Band minimum with Rashba spin–orbit coupling, in a square lattice with plane group p4mm

A spin-½ particle in the infinite plane has H = p² + p₁σy − p₂σx + V, where p₁ and p₂ are the components of −i∇ along ∇x and across it (on the side of ∇y), and

V = C₁ − 0.6 C₂
C₁ = cos x cos y
C₂ = cos 2x cos y + cos x cos 2y

Lengths are in units of a/2π and energies of (2πħ/a)²/2m, for a square of side a. Reciprocal vectors G = (h, j) have integer entries, and |G|² = h² + j². Bound its least energy E₁ over all Bloch vectors.

Bounds are rounded outwards (lower ones down, upper ones up), and squared distances are rounded up. Percentages come from the printed numbers.

Term by term V ≥ −(1×1 + 0.6×2) = −2.2, and subdividing the cell proves V ≥ v = −1.14. First bound E₀, the least energy of p² + V, whose eigenfunction is positive and so fully symmetric.

function | t = p² | mean square
f₁ = 1 | 0 | 1
f₂ = cos x + cos y | 1 | 1
f₃ = cos x cos y | 2 | 1/4
f₄ = cos 2x + cos 2y | 4 | 1
f₅ = cos 2x cos y + cos x cos 2y | 5 | 1/2
f₆ = cos 2x cos 2y | 8 | 1/4
f₇ = cos 3x + cos 3y | 9 | 1
f₈ = cos 3x cos 2y + cos 2x cos 3y | 13 | 1/2

C₁f₁ = f₃
C₂f₁ = f₅
Vf₁ = f₃ − 0.6 f₅
C₁f₃ = (1/4) f₁ + (1/4) f₄ + (1/4) f₆
C₂f₃ = (1/4) f₂ + (1/4) f₅ + (1/4) f₇ + (1/4) f₈
Vf₃ = 0.25 f₁ − 0.15 f₂ + 0.25 f₄ − 0.15 f₅ + 0.25 f₆ − 0.15 f₇ − 0.15 f₈

Orthogonal to f₁ and f₃, p² + V ≥ t + v ≥ 1 − 1.14 = −0.14. So E = −0.237 is a lower bound if the Schur complement of p² + V − E on f₁ and f₃ is nonnegative. Each other function lowers that by at most the product of its couplings over t + v − E, which leaves [[a, b], [b, c]], with
a = 0.237 − 0.18/4.097 ≥ 0.193
c = 0.55925 − 0.0225/0.097 − 0.0625/3.097 − 0.01125/4.097 − 0.015625/7.097 − 0.0225/8.097 − 0.01125/12.097 ≥ 0.2984
|b| = |0.25 − 0.045/4.097| ≤ 0.2391
As a > 0 and ac ≥ b², E₀ ≥ −0.237. From above, f₁ + u f₃ has energy (0.5 u + 0.5 u²)/(1 + 0.25 u²), and u = −0.47 gives E₀ ≤ −0.118. More functions give −0.1526 ≤ E₀ ≤ −0.1525.

Without V the least energy is min [p² − |p|] = −0.25, so E₁ ≥ −1.390. Multiplying the minimizing spinor plane wave by that eigenfunction gives E₁ ≤ E₀ − 0.25 ≤ −0.402. Completing squares, H = (p₁ + 0.5σy)² + (p₂ − 0.5σx)² − 0.5 + V. A gauge field, even a matrix one, can't bring the kinetic energy below that of the spinor's modulus, so this diamagnetic inequality gives E₁ ≥ E₀ − 0.5 ≥ −0.653. Or give a share s of p² to the spin terms and the rest to V, and add the two parts' least energies. These rows include the best of s = 0.1, 0.2, …, 0.9:

s | spin part ≥ | lattice part ≥ | E₁ ≥
0.4 | −0.625 | −0.242 | −0.867
0.6 | −0.417 | −0.333 | −0.750
0.8 | −0.313 | −0.508 | −0.821

V's symmetries, with the spin turned to match, and time reversal leave 1/8 of the zone, a triangle with corners Γ = (0, 0), X = (1/2, 0) and M = (1/2, 1/2). Keep 138 spinor waves, and use H ≥ p² − |p| − 1.14 on the rest, with |p| ≥ |G| − max |k|, in a Schur complement at energy 0.5, to get a lower matrix. Cut the domain into cells, and let μ be the lower matrix's least eigenvalue at k, which is at most the lowest band there. For any point c, μ − |k − c|² is concave in k, so its least value at the corners bounds the whole cell. With rounded entries, eight triangles give E₁ ≥ −0.467:

corners | μ there | c | squared distance to c | least difference
Γ, (1/4, 0), (1/4, 1/4) | −0.359, −0.435, −0.442 | (0.25, 0.14) | 0.083, 0.020, 0.013 | −0.455
(1/4, 0), (3/8, 1/8), (1/4, 1/4) | −0.435, −0.453, −0.442 | (0.31, 0.14) | 0.024, 0.005, 0.016 | −0.459
(1/4, 0), X, (3/8, 1/8) | −0.435, −0.454, −0.453 | (0.41, 0.03) | 0.027, 0.009, 0.011 | −0.464
(1/4, 1/4), (3/8, 1/8), (1/2, 1/4) | −0.442, −0.453, −0.456 | (0.4, 0.23) | 0.023, 0.012, 0.011 | −0.467
(1/4, 1/4), (1/2, 1/4), (3/8, 3/8) | −0.442, −0.456, −0.447 | (0.4, 0.25) | 0.023, 0.010, 0.017 | −0.466
(3/8, 1/8), X, (1/2, 1/8) | −0.453, −0.454, −0.459 | (0.46, 0.08) | 0.010, 0.008, 0.004 | −0.463
(3/8, 1/8), (1/2, 1/8), (1/2, 1/4) | −0.453, −0.459, −0.456 | (0.46, 0.18) | 0.011, 0.005, 0.007 | −0.464
(3/8, 3/8), (1/2, 1/4), M | −0.447, −0.456, −0.416 | (0.46, 0.29) | 0.015, 0.004, 0.046 | −0.462

Ritz's value at about (0.500, 0.148), found by the bisection below, gives E₁ ≤ −0.458420. The slack is the distance to the best upper bound, as a share of E₀ − E₁ ≈ 0.306. Now bisect the worst cell repeatedly, each half keeping its parent's bound if that is better. Here the corner values and distances aren't rounded.

method | E₁ ≥ | slack | time
diamagnetic | −0.653 | 64% | –
sharing, s = 0.6 | −0.750 | 95% | –
one triangle | −0.523 | 21% | 25 ms
eight triangles | −0.4653 | 2.2% | 0.3 s
30 triangles | −0.45866 | 0.078% | 0.9 s
120 triangles | −0.458434 | 0.0046% | 3.2 s

So −0.458434 ≤ E₁ ≤ −0.458420. At Γ the band is at least −0.359, so the minimum isn't there. The spin terms gain between 1.22 and 1.23 times what they do without V. At other couplings:

spin–orbit terms times | E₀ − E₁ | without V | a near-best k
0.5 | [0.071, 0.072] | 0.063 | (0.26, 0.01)
1 | [0.305, 0.306] | 0.250 | (0.50, 0.15)
1.5 | [0.721, 0.723] | 0.563 | (0.10, 0.10)